Lower bounds from spin-reflection positivity for a 12-site piece of the square lattice in the Hubbard model

The sites, with one orbital each, lie on a square grid:

 1   2   3   4
 5   6   7   8
 9  10
11  12

The 16 nearest-neighbour bonds are 1–2–3–4, 5–6–7–8, 9–10, 11–12, 1–5, 2–6, 3–7, 4–8, 5–9, 6–10, 9–11 and 10–12. The Hamiltonian is H = −t Σ hᵢⱼ + U Σ nᵢ↑nᵢ↓, where hᵢⱼ = Σσ (c†ᵢσ cⱼσ + h.c.) hops along a bond. Here t = 1 and U = 8, so energies are in units of t.

E(M) is the lowest energy of this finite lattice model with 12 electrons and Sᶻ = M, that is, with total spin at least M. We certify these energies and the spin gap.

Bounds are rounded outwards (lower ones down, upper ones up), unless marked ≈. Differences and percentages come from the printed numbers, and errors marked < are rounded up.

Sites 1, 3, 6, 8, 9 and 12 form one sublattice, against six in the other, and we start from half the difference, M = 0. Exchange particles and holes for the down spins, with a sign on one sublattice. A state becomes a 924×924 matrix W, indexed by the occupations a of six up electrons and b of six down holes. H acts as L(W) = TW + WT + D∘W, where T is the spinless hopping, ∘ multiplies entries, and D(a, b) = 48 − 8a·b. The cross term is minus a Gram matrix.

Replacing a Hermitian W by |W| can't raise that term and changes no other, so some lowest state has W₀ ⪰ 0 (Lieb). If W ≻ 0 and L(W) ⪰ eW, then E(0) tr(W₀W) = tr(W₀L(W)) ≥ e tr(W₀W). This matrix form of Barta's bound needs only 924×924 factorizations for 853,776 amplitudes. The one-electron levels are ±2.869, ±2.136, ±1.490, ±0.740, ±0.662 and 0 (twice). W = 1 has L(W) = 2T, so the lowest six give e ≈ 2×(−7.897) = −15.794. The best determinant found gives −3.82089 and a converged Lanczos vector −4.72020. Errors below are measured from the latter, as shares of the correlation energy between the two, 0.89931.

The matrix exp(−βT) is a projected spin-density-wave state, and multiplying its entries by exp(−gD), a Gutzwiller factor, keeps it positive. With tr W² = 1 and δ = 10⁻⁷ added to the diagonal, the largest e and the Rayleigh quotient bracket E(0) (a dash is below −100):

β | g = 0 | g = 0.05 | g = 0.1 | g = 0.2 | g = 0.3
0.1 | [−10.5, −2.7] | [−12.0, −2.0] | [−13.2, −1.4] | [−14.6, −0.6] | [−16, −0.3]
0.2 | [−6.7, −3.96] | [−9.0, −3.3] | [−10.9, −2.5] | [−13.4, −1.2] | [−14.7, −0.6]
0.3 | [−19, −3.99] | [−6.6, −4.02] | [−8.9, −3.3] | [−12.3, −1.8] | [−14.1, −0.8]
0.5 | [−76, −2.3] | [−14.0, −4.13] | [−6.3, −4.19] | [−10.5, −2.6] | [−13.2, −1.3]
1 | [–, 2.3] | [−39, −2.1] | [−11.3, −4.11] | [−8.8, −3.5] | [−11.7, −1.9]
2 | [–, 5.8] | [−58, 0.4] | [−22, −2.8] | [−11.5, −3.72] | [−12.5, −2.2]

The best lower bound here, at β = 0.5 and g = 0.1, errs by 176%, and the best upper bound, at the same point, by 59%. Lanczos vectors grown from W = 1 needn't be positive, so δ is tuned for their lower bounds.

steps | least eigenvalue of W | δ | E(0) ≥ | error | E(0) ≤ | error
4 | −0.003 | 0.03 | −7.35 | 292% | −4.146 | 64%
8 | −0.006 | 0.03 | −7.61 | 321% | −4.514 | 23%
12 | −0.008 | 0.1 | −10.57 | 650% | −4.644 | 8.5%
16 | −0.002 | 0.01 | −9.63 | 546% | −4.706 | 1.6%
24 | −3×10⁻⁴ | 0.001 | −6.44 | 191% | −4.71982 | 0.042%
32 | −6×10⁻⁵ | 10⁻⁴ | −5.59 | 97% | −4.72019 | 0.0011%
48 | 10⁻⁵ | 10⁻⁶ | −4.734 | 1.5% | −4.72020 | <0.002%

After 126 Lanczos steps, W's eigenvalues begin 0.367, 0.367, 0.194, 0.194 and 0.193. With δ = 10⁻⁹ it proves −4.72022 ≤ E(0) ≤ −4.72020, in 11 s. Other sectors go the same way.

M | size of W | free electrons | E(M) ≥ | E(M) ≤ | E(M) − E(M − 1)
0 | 924 | −15.794 | −4.7203 | −4.7202 | –
1 | 792 | −15.794 | −4.5146 | −4.5145 | [0.2056, 0.2058]
2 | 495 | −14.470 | −4.1224 | −4.1223 | [0.3921, 0.3923]
3 | 220 | −12.990 | −3.5309 | −3.5308 | [0.5914, 0.5916]
4 | 66 | −10.010 | −2.6611 | −2.6610 | [0.8697, 0.8699]
5 | 12 | −5.738 | −1.5256 | −1.5255 | [1.1354, 1.1356]
6 | 1 | 0.000 | 0.0000 | 0.0000 | [1.5255, 1.5256]

So the ground state is a singlet, and the lowest state of higher spin is 0.2056 to 0.2058 above it, against 0.000 for free electrons.